Certified correlations of a spin-½ Heisenberg strip with three sites and one square per cell

Each cell n ∈ ℤ has spins aₙ, bₙ and cₙ of length ½ (ħ = 1), and

H = Σₙ [aₙ·bₙ + cₙ·aₙ₊₁ + 2 aₙ·aₙ₊₁ + bₙ·cₙ].

Bound the mean of O = bₙ·cₙ, averaged over n, in every ground state, and then other correlations.

Bounds, including those on probabilities, are rounded outwards (lower ones down, upper ones up). Widths and probabilities come from the printed bounds.

The spectrum of O runs from −0.75 to 0.25. A matrix-product state of bond dimension χ = 48 has energy at most U = −1.9083 per cell. A ground state of H is a trial state for H + tΣₙO, so if that operator's energy is at least L(t), then t⟨O⟩ ≥ L(t) − U.

For t = −2, that operator is the sum of the translates of

K = a₁·b₁ + c₁·a₂ + 2 a₁·a₂ − b₁·c₁.

For total spin 1, with a₁ + b₁ and a₁ + b₁ + c₁ of lengths (0, ½), (1, ½) or (1, 3/2), the matrix is [[−1/2, −5√3/12, −√6/3], [−5√3/12, 1, 0], [−√6/3, 0, −5/4]]. The sectors of K begin at −(3 + 2√3)/4 ≈ −1.616 for total spin 0, −(1 + 2√10)/4 ≈ −1.8311 for 1 and 0.75 for 2. So ⟨O⟩ ≤ (−1.832 + 1.9083)/(−2) ≤ −0.038.

Averaged over translations, any state's density matrix on the consecutive sites a₁, b₁, c₁, a₂, b₂, c₂, a₃, b₃, c₃, a₄, b₄ (written a₁…b₄) has equal marginals on its first and last eight spins. Minimizing the energy over all such matrices, at round values of t picked with hindsight from the optimization below, gives:

t | L(t) | ⟨O⟩
−2 | −1.402 | ≤ −0.253
−1 | −1.448 | ≤ −0.460
−0.5 | −1.680 | ≤ −0.456
2 | −3.385 | ≥ −0.739
5 | −5.583 | ≥ −0.735
10 | −9.300 | ≥ −0.740

With t optimized for each side, and shown rounded, the interval closes as follows. Each row rests on separate certificates, which are not printed. At infinite t, H drops out, which leaves a bound on O alone, such as an end of its spectrum. Widths are fractions of the operator's spectral range.

best cluster tried of each length, by L(0) | L(0) | best t (lower, upper) | ⟨O⟩ | width | time
a₁…a₂ | −2.573 | ∞, −1.593 | −0.75 to −0.104 | 65% | 0.04 s
a₁…b₂ | −2.431 | ∞, −1.178 | −0.75 to −0.152 | 60% | 0.05 s
a₁…c₂ | −2.431 | ∞, −1.1934 | −0.75 to −0.159 | 59% | 0.07 s
a₁…a₃ | −2.033 | 4.5, −0.926 | −0.736 to −0.409 | 33% | 0.1 s
a₁…b₃ | −2.025 | 4.4, −0.83 | −0.736 to −0.412 | 32% | 0.1 s
a₁…c₃ | −2.009 | 4.06, −0.815 | −0.735 to −0.444 | 29% | 0.3 s
b₁…b₄ | −2.004 | 4.0, −0.786 | −0.735 to −0.457 | 28% | 0.8 s
a₁…b₄ | −1.988 | 3.598, −0.73 | −0.734 to −0.479 | 26% | 2 s

Without any U, a₁…b₄ allows −0.75 to 0.25; with U = −1.24999 (χ = 1), −0.75 to 0.066; with U = −1.622 (χ = 2), −0.75 to −0.191; with U = −1.88 (χ = 4), −0.741 to −0.442.

The same method bounds other means. The last two columns, from the density matrix that gives L(0) and from the trial state, are uncertified.

operator | spectral range | proved on a₁…b₄ | width | at L(0) | trial state
aₙ·bₙ | 1 | −0.412 to −0.094 | 32% | −0.251 | −0.274
aₙ·aₙ₊₁ | 1 | −0.484 to −0.305 | 18% | −0.416 | −0.372
bₙ·cₙ | 1 | −0.734 to −0.479 | 26% | −0.653 | −0.617
aₙ·cₙ | 1 | 0.082 to 0.242 | 16% | 0.185 | 0.195
cₙ·bₙ₊₁ | 1 | −0.074 to 0.228 | 30% | 0.110 | 0.123
bₙ·bₙ₊₁ | 1 | −0.300 to 0.068 | 37% | −0.115 | −0.124
aₙ·bₙ₊₁ | 1 | 0.027 to 0.222 | 20% | 0.143 | 0.140
bₙ·cₙ₊₁ | 1 | −0.079 to 0.219 | 30% | 0.103 | 0.109
aₙ·cₙ₊₁ | 1 | −0.291 to −0.014 | 28% | −0.151 | −0.136

These averages over n have consequences. The spins aₙ and aₙ₊₁ are entangled for at least some n, as −0.305 < −0.25, the limit for separable states, and form a singlet with mean probability 55.5 to 73.4%. The spins bₙ and cₙ are entangled for at least some n, as −0.479 < −0.25, and form a singlet with mean probability 72.9 to 98.4%. The signs of ⟨cₙ·bₙ₊₁⟩, ⟨bₙ·bₙ₊₁⟩ and ⟨bₙ·cₙ₊₁⟩ stay open.